Hydrogen at the focus of a hard spheroid

Let r₁ and r₂ be the distances from z = −1 and z = 1 on the axis. An electron is kept to r₁ + r₂ < 3, with ψ = 0 on the boundary and H = −½∇² − 1/r₂, in atomic units. Enclose E, the lowest level with L_z = 1, in the 3D continuum.

Bounds are rounded outwards (lower ones down, upper ones up), as are the least and greatest ratios before they are added. Gaps come from the printed numbers.

Removing the wall gives E ≥ −1/8. The ball of radius 0.5 about the nucleus fits inside, so a local-energy bound in it gives E ≤ 36.66. The ball of radius 2.5 contains the cavity, so a local-energy bound in it gives E ≥ 0.8519.

With ξ, η = (r₁ ± r₂)/2 and ψ = (x + iy) f(ξ)g(η), 2r₁r₂(H − ε)ψ/ψ = α(ξ) + β(η), where
  αf = (1 − ξ²)f″ − 4ξf′ − (2εξ² + 2ξ)f,
  βg = (η² − 1)g″ + 4ηg′ + (2εη² − 2η)g.
For positive f and g that vanish at the wall, min α + min β ≥ 0 proves E ≥ ε, and max α + max β ≤ 0 proves E ≤ ε, since (H − ε)ψ/ψ then has one sign (Barta). Put ξ = 1 + ½t in f and η = 1 − 2t in g, with derivatives in t from now on. When a quotient's numerator and denominator are expanded in t^j(1 − t)^(n − j), it is a weighted mean of the ratios of their coefficients.

At ε = 5.8:
  αf = −(4t + t²)f″ − (8 + 4t)f′ − (13.6 + 12.6t + 2.9t²)f, and a finite α needs f″(1) = −(12/5)f′(1),
  f = (1 − t)(12 − 8t + t²) = 12 − 20t + 9t² − t³,
  α = (−3.2 − 18.4t + 34.4t² + 10.6t³ − 2.9t⁴)/(12 − 8t + t²),
  with ratios −3.2/12 ≈ −0.267, −31.2/40 ≈ −0.780, −40/49 ≈ −0.816, 11.4/26 ≈ 0.438, 20.5/5 ≈ 4.100.
  βg = −(t − t²)g″ − (2 − 4t)g′ + (9.6 − 42.4t + 46.4t²)g,
  g = 2 + 8t − 20t³ + 2t⁴ + 16t⁵ − 7t⁶,
  β = (3.2 + 24t − 6.4t² − 220.8t³ + 443.2t⁴ + 74.8t⁵ − 1030.8t⁶ + 1039.2t⁷ − 324.8t⁸)/(2 + 8t − 20t³ + 2t⁴ + 16t⁵ − 7t⁶),
  with ratios 3.2/2 ≈ 1.600, 49.6/24 ≈ 2.067, 251.2/112 ≈ 2.243, 424/260 ≈ 1.631, 307.2/322 ≈ 0.954, 530.8/216 ≈ 2.457, 142.4/77 ≈ 1.849, 26/14 ≈ 1.857, 1.6/1 ≈ 1.600.
Since −0.82 + 0.95 > 0, E ≥ 5.8.

At ε = 6.9:
  αf = −(4t + t²)f″ − (8 + 4t)f′ − (15.8 + 14.8t + 3.45t²)f,
  f = (1 − t)(12 − 7t − t² + t³) = 12 − 19t + 6t² + 2t³ − t⁴,
  α = (−37.6 + 17t + 6t² − 4.85t³ − 11.35t⁴ − 3.45t⁵)/(12 − 7t − t² + t³),
  with ratios −37.6/12 ≈ −3.133, −171/53 ≈ −3.226, −302/91 ≈ −3.319, −260.85/76 ≈ −3.432, −123.05/31 ≈ −3.969, −34.25/5 ≈ −6.850.
  βg = −(t − t²)g″ − (2 − 4t)g′ + (11.8 − 51.2t + 55.2t²)g,
  g = 2 + 9t + 4t² − 28t³ + 24t⁵ − 10t⁶,
  β = (5.6 + 15.8t + 72.8t² − 542.4t³ + 934.4t⁴ + 117.6t⁵ − 1886.8t⁶ + 1836.8t⁷ − 552t⁸)/(2 + 9t + 4t² − 28t³ + 24t⁵ − 10t⁶),
  with ratios 5.6/2 ≈ 2.800, 60.6/25 ≈ 2.424, 340.2/123 ≈ 2.766, 539.8/297 ≈ 1.818, 259.4/375 ≈ 0.692, 753.8/251 ≈ 3.003, 229/87 ≈ 2.632, 33.8/15 ≈ 2.253, 1.8/1 ≈ 1.800.
Since −3.13 + 3.01 < 0, E ≤ 6.9.

Polynomials fitted to flatten α and β do better, and are checked exactly. Numerical solutions guide the fits and each ε. The ranges are taken at ε ≈ E, and gaps are relative to the rise 6.50 above the free level.
degree | range of α | range of β | lower | upper | relative gap | seconds
2 | 10 | 5.0 | 5.0 | 11.4 | 0.98 | 0.1
3 | 1.4 | 3.2 | 5.6 | 9.2 | 0.55 | 0.2
4 | 0.20 | 0.82 | 6.18 | 6.65 | 0.072 | 0.1
6 | 0.0011 | 0.063 | 6.363 | 6.390 | 0.0042 | 0.1
8 | 3.4e-6 | 0.0028 | 6.3757 | 6.3770 | 2.0e-4 | 0.1
11 | 4.1e-11 | 1.6e-5 | 6.3763526 | 6.3763592 | 1.0e-6 | 0.2
15 | 1.3e-14 | 3.5e-9 | 6.3763558822 | 6.3763558838 | 2.5e-10 | 0.2
α and β approach the separation constants −1.933 and 1.933 (uncertified).

Varying the wall's ξ:
wall's ξ | lower | upper
1.35 | 9.87117 | 9.87118
1.5 | 6.37635 | 6.37636
1.7 | 4.05745 | 4.05746
1.9 | 2.79816 | 2.79817